Sum-rule bounds on the polarizability of chlorocarbene

Chlorocarbene, HCCl, lies in the yz plane, with z pointing from C to Cl and H on the +y side. It has C–H = 1.12 Å, C–Cl = 1.71 Å and ∠HCCl = 102°. Ĥ is the Coulomb Hamiltonian of 8 electrons (16 more are frozen) in 8 orbitals: 8a′² 9a′² 2a″² 10a′² of Hartree–Fock (RHF) in aug-cc-pVDZ, and the 4 virtual combinations spanning their coupled response to an electric field along z. Its rounded integrals define a finite-basis problem, not the continuum one. Energies are in Eh, with totals counted from E(RHF) = −497.832 Eh. The Fock levels are 8a′ −0.606 (48% on Cl), 9a′ −0.519 (70% on Cl), 2a″ −0.512 (91% on Cl), 10a′ −0.390 (60% on C), v₁ 0.071, v₂ 0.182, v₃ 0.309 and v₄ 0.431. Percentages are uncertified weights of orbitals on atoms and, below, of vectors in excitations i → a of the RHF determinant (only the largest are listed).

ψ is the lowest of 924 ¹A′ states (in Cs). An excited state n, at ω above it, has strength s = |⟨n|Z|ψ⟩|², where Z sums the electrons' coordinates. Bound α_zz = 2Σs/ω in atomic units, from the sums m_k = Σsωᵏ, which are expectation values in ψ, and a sharp floor under ω. Bounds are rounded outwards. Widths are taken from the printed bounds; other table entries, intermediate steps and diagnostics use unrounded values.

Z takes ψ into 923 excited ¹A′ states, as 22% 2a″ → v₁, 21% 10a′ → v₃ and 20% 9a′ → v₂. The lowest (84% 10a′ → v₂) has ω ≥ Δ = 0.280. Both ψ and Δ come from an untimed diagonalization, and are then verified. The sums are m₀ = 8.00131, m₁ = 3.88954, m₂ = 1.96294 and m₃ = 1.03387. Putting every ω at Δ gives Unsöld's α_zz ≤ 2m₀/Δ = 16.003/0.280 ≈ 57.2. The mean is a₁ = m₁/m₀ = 0.48611, so by convexity α_zz ≥ 16.003/0.48611 ≈ 32.9. With the variance b₁² = m₂/m₀ − a₁² ≈ 0.00902, the worst case is a 2×2 matrix with elements a₁, b₁ and a* that has one level at Δ. That needs a* = 0.280 + 0.00902/(0.48611 − 0.280) ≈ 0.3238, so α_zz ≤ 16.003/(0.48611 − 0.00902/0.3238) ≈ 35.0. From m₃ the true element is a₂ ≈ 0.6175, and 16.003/(0.48611 − 0.00902/0.6175) > 33.93 is a lower bound again. In general the sums through m_2k fix k Lanczos steps, and α_zz = 2m₀/(a₁ − b₁²/(a₂ − b₂²/…)). As the derivatives of 1/ω alternate in sign, this is too low when cut off after a_k (Gauss), and too high when closed by the a* that puts a pole at Δ (Radau):
k | a_k | b_k | a* | α_zz ≥ | ≤ | width/middle
1 | 0.4861 | 0.09498 | 0.3238 | 32.9 | 35.0 | 6.2%
2 | 0.6175 | 0.3877 | 0.7916 | 33.93 | 34.42 | 1.4%
3 | 1.311 | 0.5068 | 0.7747 | 34.18 | 34.30 | 0.35%
4 | 1.630 | 0.7944 | 1.018 | 34.223 | 34.258 | 0.10%
5 | 1.848 | 0.8693 | 1.191 | 34.237 | 34.249 | 0.035%
6 | 2.093 | 0.9563 | 1.294 | 34.2418 | 34.2459 | 0.012%

The 6 steps take 3 ms. At k = 2, Gauss puts the rounded strengths 6.277 at 0.436 and 1.725 at 0.667, and Radau 0.951 at 0.280, 6.976 at 0.508 and 0.074 at 1.108. The uncertified spectrum's main lines are 1.98 at 0.440 (85% 10a′ → v₃), 2.01 at 0.512 (42% 2a″ 10a′ → v₁ v₂) and 1.35 at 0.529 (41% 2a″ 10a′ → v₁ v₂). Radau's pole at Δ gives 20% of its bound, but the real level only 3.3% of α_zz. The upper side has 36% of the unrounded slack. The oscillator strengths sum to 2m₁ = 7.78, against 8 active electrons.

For comparison, coupled Hartree–Fock with all electrons and all of aug-cc-pVDZ gives α_zz = 35.0 (uncertified). At a frequency ν < 0.280, 2/ω becomes 1/(ω − ν) + 1/(ω + ν). At k = 6, the ν² coefficient of α_zz lies in [179.77, 180.56], and α_zz(ν) in:
ν | k = 1 | k = 2 | k = 6
0.084 | [33.9, 36.6] | [35.13, 35.86] | [35.570, 35.583]
0.17 | [37.5, 43.7] | [39.4, 41.9] | [40.68, 40.80]
0.25 | [44.7, 81.5] | [48.8, 70.0] | [54.8, 58.8]

Changing ∠HCCl from 102°, with new orbitals:
∠HCCl | Δ | m₀ | a₁ | b₁ | α_zz at k = 1 | at k = 6
90° | 0.289 | 7.936 | 0.4847 | 0.0882 | [32.7, 34.5] | [33.8490, 33.8524]
120° | 0.251 | 8.183 | 0.4847 | 0.101 | [33.7, 36.4] | [35.3201, 35.3264]
140° | 0.201 | 8.383 | 0.4794 | 0.104 | [34.9, 38.7] | [36.7068, 36.7154]
160° | 0.156 | 8.397 | 0.4772 | 0.103 | [35.1, 39.9] | [36.9322, 36.9398]

So α_zz rises at each step from 90° to 160°.